An acceptor in a spherical valence band

The Luttinger parameters are γ₁ = 1 and γ₂ = γ₃ = 0.1. With spin-3/2 matrices J, in effective atomic units, H = 0.625p² − 0.1(p·J)² − 1/r. Enclose E, the lowest level with total angular momentum F = 3/2 and even parity, in the 3D continuum.

Bounds are rounded outwards (lower ones down, upper ones up), and each ε up to which W ≥ 0 is proved is rounded down. Gaps and percentages come from the printed numbers.

The bands' inverse masses are 0.8 and 1.2. The kinetic energy is ½p·Gp for a 12×12 matrix G, whose symmetric choice has eigenvalues 0.6 (×4), 1.1 (×6) and 1.5 (×2). The momenta commute, so 0.2iε_abc J_c can be added to G_ab for free, which makes them 0.8 (×10) and 2 (×2).

The kinetic energy is at least 0.4p², and the sector's lowest Coulomb level has n = 1, so E ≥ −1/(2·0.8·1²) ≥ −0.6250. From above, the trial function e^(−λr) with nℓ = 1s has ⟨H⟩ = 0.5λ² − λ, and λ = 1 gives E ≤ −0.5.

To prove E ≥ ε, show that H − ε has no negative eigenvalue. For a share t of the kinetic energy, write H − ε = [t(p² + λ²)/2 − 1/r] + W. The bracket is diagonal in the Sturmians, which are Coulomb functions with the common exponent λ and ⟨1/r⟩ = 1. Its entries are tλn − 1, with n = radial nodes + ℓ + 1, so only the first few are negative. W is a sum of squares ‖Xψ‖². Projecting each Xψ on a few Sturmians can only lower it, and leaves a finite matrix (Bazley–Fox).

Take t = 0.79, λ = 1.2 and ε = −0.5689, so that W = ½p·(G − 0.79)p + 0.0001. Drop the last term, which is positive. Let c₁ to c₁₀ be ψ's coefficients on (nℓ) = 1s, 2s, 3s, 3d, 4s, 4d, 5s, 5d, 6s, 6d. The bracket is nonnegative on all others, and on these it gives
  −0.052c₁² + 0.896c₂² + 1.844c₃² + 1.844c₄² + 2.792c₅² + 2.792c₆² + 3.74c₇² + 3.74c₈² + 4.688c₉² + 4.688c₁₀².
Projected on n ≤ 5, the term in p·(G − t)p adds
  0.1224(c₁ + (31√2/68)c₂ − (3√3/34)c₃ + (5√30/17)c₄ − (4/17)c₅ + (20√5/51)c₆ − (5√5/34)c₇ + 0.5859c₈ − (5√6/68)c₉ + 0.2870c₁₀)²
  + 0.1723(c₂ + (25√6/93)c₃ − 0.1983c₄ − (8√2/31)c₅ + (40√10/93)c₆ − (5√10/31)c₇ + 0.9088c₈ − (5√3/31)c₉ + 0.4452c₁₀)²
  + 0.2032(c₃ − (2√10/21)c₄ + (3√3/10)c₅ − (2√15/35)c₆ − (√15/5)c₇ + (2√210/21)c₈ − (3√2/10)c₉ + (4√35/35)c₁₀)²
  + 0.03484(c₄ + 0.3836c₆ − 0.06576c₈ − 0.03222c₁₀)²
  + 0.1890(c₅ − (4√5/21)c₆ − (√6/3)c₉ + (8√105/63)c₁₀)²
  + 0.03853(c₆ + 0.3974c₈ − 0.08397c₁₀)²
  + 0.03484(c₈ + (√6/4)c₁₀)²
  + 0.02029(c₁₀)².
The sum has the diagonal 0.0704, 1.12, 2.12, 2.22, 3.07, 3.29, 3.92, 4.35, 4.87, 5.18. Eliminating c₁₀ down to c₁ gives the pivots 5.18, 4.85, 4.33, 3.89, 3.28, 3.03, 2.21, 2.07, 1.07, 0.045. With no negative pivots, E ≥ −0.5689.

Now every square is projected on n ≤ N + 1. The upper bound is Rayleigh–Ritz's on n ≤ N, with its own λ, and both are checked in interval arithmetic.
N | functions | λ | t | lower | upper | gap/binding | seconds, given λ
1 | 1 | 1.1 | 0.79 | −0.544 | −0.500 | 0.085 | 0.04
2 | 2 | 1.1 | 0.79 | −0.5286 | −0.500 | 0.055 | 0.04
3 | 4 | 1.1 | 0.79 | −0.5236 | −0.5175 | 0.012 | 0.05
5 | 8 | 1.1 | 0.79 | −0.5205 | −0.51846 | 0.0039 | 0.05
7 | 12 | 1.1 | 0.79 | −0.51951 | −0.518667 | 0.0016 | 0.05
10 | 18 | 1.1 | 0.79 | −0.51905 | −0.518696 | 6.8e-4 | 0.05
14 | 26 | 1.1 | 0.79 | −0.51886 | −0.518707 | 2.9e-4 | 0.05
20 | 38 | 1.1 | 0.79 | −0.518765 | −0.5187100 | 1.1e-4 | 0.06
28 | 54 | 1.1 | 0.79 | −0.518732 | −0.5187105 | 4.1e-5 | 0.1
40 | 78 | 1.1 | 0.79 | −0.5187184 | −0.5187106 | 1.5e-5 | 0.1
56 | 110 | 1.1 | 0.79 | −0.5187136 | −0.5187106 | 5.8e-6 | 0.2
80 | 158 | 1.1 | 0.79 | −0.5187117 | −0.5187106 | 2.1e-6 | 0.4
The binding energy obeys 0.5187106 ≤ −E ≤ 0.5187117, and relative gaps use its lower end. The earlier lower bounds fall short of the best upper one by 20% (heaviest mass) and 9.7% (the worked projection).

At N = 40 and λ = 1.1, a small t leaves more Sturmians with tλn < 1, and a large t makes W ≥ 0 fail sooner:
t | 1/(tλ) | W ≥ 0 is proved up to ε = | lower
0.08 | 11.4 | −0.0484 | −0.51935
0.2 | 4.55 | −0.1210 | −0.51887
0.4 | 2.27 | −0.2420 | −0.518766
0.79 | 1.15 | −0.4780 | −0.5187184

The best Ritz function's moments (uncertified), with the first trial's in brackets, are ⟨1/r⟩ ≈ 1.04 (1.00), ⟨r⟩ ≈ 1.45 (1.50) and ⟨p²⟩ ≈ 1.12 (1.00). The weights of ℓ = 0 and 2 are 0.9830 and 0.0170.

Other levels, bounded the same way:
sector | level | lower | upper | level − E ≥ | ≤
F = 3/2, odd | 1 | −0.15121 | −0.15119 | 0.36750 | 0.36753
F = 5/2, odd | 1 | −0.12569 | −0.12568 | 0.39302 | 0.39304
F = 5/2, even | 1 | −0.06645 | −0.06644 | 0.45226 | 0.45228

Varying a factor on γ₂ and γ₃:
factor | binding at least | at most
0.3 | 0.50162 | 0.50165
0.6 | 0.50656 | 0.50661
0.9 | 0.51503 | 0.51505
1 | 0.51871 | 0.51872